An infinite chain with unequal bonds of BSb, with a cell of 9.3 bohr and model ions

The chain runs along x with period a = 9.3 bohr, and each cell holds B at (0, 0, 0) and Sb at (0.4, 0, 0), given as (x/a, y, z) with y and z in bohr. The atoms are clamped model ions, with Z = 3, r_c = 0.9 for B, and Z = 5, r_c = 1.05 for Sb. They repel as point charges, and attract an electron by −Z[erf(2r/r_c + 2) + erf(2r/r_c − 2)]/2r. Electrons, N = 8 per cell, move in all of three-dimensional space with kinetic energy p²/2 and repulsion 1/r (atomic units). Bound the ground-state energy per cell, e, in the limit of long periodic supercells. Then do the same for a second geometry (zigzag chain), with N = 8. That chain runs along x with period a = 7 bohr, and each cell holds B at (0, 1.05, 0) and Sb at (1/2, −1.05, 0), given as (x/a, y, z) with y and z in bohr.

Bounds are rounded outwards (lower ones down, upper ones up). Gaps, percentages and bounds on energy differences come from the printed numbers.

From below. Replace the repulsion by erf(r/s)/r with s = 1.9, which is smaller and has a positive Fourier transform. Its energy then lies above its tangent at any reference charge (Onsager). Neutralize each ion by Gaussian clouds ∝ exp(−r²/w²), with the charges B 1.7 (w = 1.7) + 1.3 (w = 2.6); Sb 5 (w = 2). The electrons become independent, and a cloud of charge q adds q erf(r/√(w² + s²))/r to its ion's potential, which makes it short-ranged:

r | 0.6 | 1 | 2 | 4 | 5
B | 0.32 | −0.71 | −0.47 | −0.037 | −0.0092
Sb | 1.1 | −0.27 | −0.75 | −0.050 | −0.010

The constants per cell are −N/(s√π) = −2.376 for the electrons' self-energy, −5.587 for the clouds', and 0.594 from the leftover repulsions Σqq′ erfc(d/√(w² + w′² + s²))/d between sites at distance d. They come from these pairs, at unrounded d:

pair | d | number per cell | energy
B–Sb | 3.720 | 1 | 0.527
B–Sb | 5.580 | 1 | 0.066
others | – | – | 0.0007

Neumann walls can only lower the levels, so cut space at a centred tube of cross-section 11 × 11. Outside it the potential exceeds −0.0088, so nothing there lies below the Fermi level, −0.125. Each screened ion's potential is negative from the walls on, so adding its mirror images lowers the potential inside and makes it periodic. Those bands are certified with 3050 cosine and plane waves, where a Schur complement for the others costs 0.0011, and on 15 k-points, where concavity in k costs 0.0020. With both allowances they sum to at least −2.079, and the occupied ones, with all but the farthest waves' part of that complement, are:

band | parity | near k = 0 | sampled range | electrons | energy
1 | even in y, even in z | −0.504 | −0.504 to −0.496 | 2 | −1.001
2 | even in y, even in z | −0.226 | −0.300 to −0.226 | 2 | −0.535
3 | even in y, even in z | −0.151 | −0.151 to 0.010 | 0.54 | −0.076
4 | odd in y, even in z | −0.140 | −0.140 to −0.124 | 1.73 | −0.232
5 | even in y, odd in z | −0.140 | −0.140 to −0.124 | 1.73 | −0.232
The energies total −2.076. Concavity, the farthest waves and rounding take off another 0.003.

From above. Take Bloch orbitals that vanish on the walls (2599 waves, periodic parts frozen around each of 5 k-points). Confining the electric field to the tube can only raise its energy (Thomson), which bounds the electrostatics by an Ewald sum over mirror images, whose cores only repel. The freezing damps exchange at separation r by no more than a factor 1 − (r/25)², and what lies beyond is negative and dropped.

trial state | kinetic | ions and Hartree ≤ | exchange ≤ | e ≤ | time
unpolarized | 2.670 | −8.355 | −1.846 | −7.53 | 3 s

The lower bound depends on the clouds as follows, each with its own s. The sums list the three constants in the order above, and gaps are relative to the trial state's exchange energy.

clouds | s | constants + bands | e ≥ | gap to −7.53, over 1.846 | time
points (w = 0) | 2.8 | −1.612 − 6.851 + 0.256 − 2.136 | −10.35 | 153% | 8 s
B 3 (w = 2.1); Sb 5 (w = 2) | 1.9 | −2.376 − 5.580 + 0.583 − 2.075 | −9.45 | 104% | 7 s
B 1.7 (w = 1.7) + 1.3 (w = 2.6); Sb 5 (w = 2) | 1.9 | −2.376 − 5.587 + 0.594 − 2.079 | −9.45 | 104% | 8 s

At fixed clouds, s trades two losses, measured here in the best trial state: the dropped repulsion erfc(r/s)/r, mirror images included, and the energy of the density's fluctuations about its mean.

s | dropped repulsion | fluctuations | constants + bands | e ≥
0.85 | 0.161 | 3.60 | −5.310 − 6.442 + 0.370 − 0.453 | −11.84
1.3 | 0.379 | 1.91 | −3.472 − 6.113 + 0.444 − 0.891 | −10.04
1.9 | 0.797 | 1.01 | −2.376 − 5.587 + 0.594 − 2.079 | −9.45
2.4 | 1.23 | 0.664 | −1.881 − 5.135 + 0.763 − 3.350 | −9.61
2.8 | 1.60 | 0.499 | −1.612 − 4.788 + 0.922 − 4.433 | −9.92

The walls can also be moved in. The spreads are the electrons' uncertified rms y and z.

tube | potential outside ≥ | e ≥ (Neumann) | spread | e ≤ (Dirichlet) | spread
7 × 7 | −0.18 | −9.85 | 1.57, 1.57 | −7.03 | 1.27, 1.27
9 × 9 | −0.043 | −9.52 | 1.59, 1.59 | −7.44 | 1.41, 1.41
11 × 11 | −0.0088 | −9.45 | 1.55, 1.55 | −7.53 | 1.48, 1.48

So −9.45 ≤ e ≤ −7.53, a gap of 0.240 per electron. Per cell it is 104% of the trial exchange energy and 25% of the upper bound's size. Narrowing the tube to 7 × 7 costs 0.40 below and 0.50 above. At s = 1.9 the two losses make up 41.5% and 52.6% of the gap, and the band sum's allowances 0.2%, which leaves 5.7% for the rest.

The second chain. With s = 1.9 and the clouds B 1.7 (w = 1.9) + 1.3 (w = 2.3); Sb 5 (w = 2), the pair terms include 0.697 from 2 B–Sb at 4.082, 0.006 from 1 B–B at 7.000 and 0.013 from 1 Sb–Sb at 7.000. In a tube of 13 × 11, the floor outside is −0.0078 and the bands fill to −0.103:

band | parity | near k = 0 | sampled range | electrons | energy
1 | even in z | −0.538 | −0.538 to −0.455 | 2 | −1.013
2 | even in z | −0.227 | −0.426 to −0.227 | 2 | −0.647
3 | even in z | −0.198 | −0.201 to −0.141 | 2 | −0.357
4 | odd in z | −0.167 | −0.167 to −0.103 | 2 | −0.281
The energies total −2.298. Concavity, the farthest waves and rounding take off another 0.002.

trial state | kinetic | ions and Hartree ≤ | exchange ≤ | e ≤ | time
unpolarized | 2.731 | −8.421 | −1.933 | −7.62 | 4 s

clouds | s | constants + bands | e ≥ | gap to −7.62, over 1.933 | time
points (w = 0) | 2.7 | −1.672 − 7.105 + 0.240 − 2.004 | −10.55 | 152% | 9 s
B 3 (w = 2.1); Sb 5 (w = 2) | 1.9 | −2.376 − 5.580 + 0.725 − 2.322 | −9.56 | 100% | 11 s
B 1.7 (w = 1.9) + 1.3 (w = 2.3); Sb 5 (w = 2) | 1.9 | −2.376 − 5.593 + 0.716 − 2.300 | −9.56 | 100% | 7 s

s | dropped repulsion | fluctuations | constants + bands | e ≥
0.85 | 0.174 | 3.53 | −5.310 − 6.442 + 0.411 − 0.483 | −11.83
1.3 | 0.411 | 1.84 | −3.472 − 6.116 + 0.511 − 0.966 | −10.05
1.9 | 0.878 | 0.956 | −2.376 − 5.593 + 0.716 − 2.300 | −9.56
2.4 | 1.37 | 0.618 | −1.881 − 5.142 + 0.952 − 3.725 | −9.80
2.8 | 1.81 | 0.458 | −1.612 − 4.796 + 1.177 − 4.954 | −10.19

tube | potential outside ≥ | e ≥ (Neumann) | spread | e ≤ (Dirichlet) | spread
9 × 7 | −0.18 | −9.83 | some at the floor | −7.26 | 1.64, 1.27
11 × 9 | −0.040 | −9.60 | 1.72, 1.55 | −7.55 | 1.74, 1.41
13 × 11 | −0.0078 | −9.56 | 1.68, 1.53 | −7.62 | 1.79, 1.48

So −9.56 ≤ e ≤ −7.62, a gap of 0.243 per electron. Per formula unit, the second energy minus the first lies between −2.03 and 1.83, though the upper bounds alone differ by −0.09.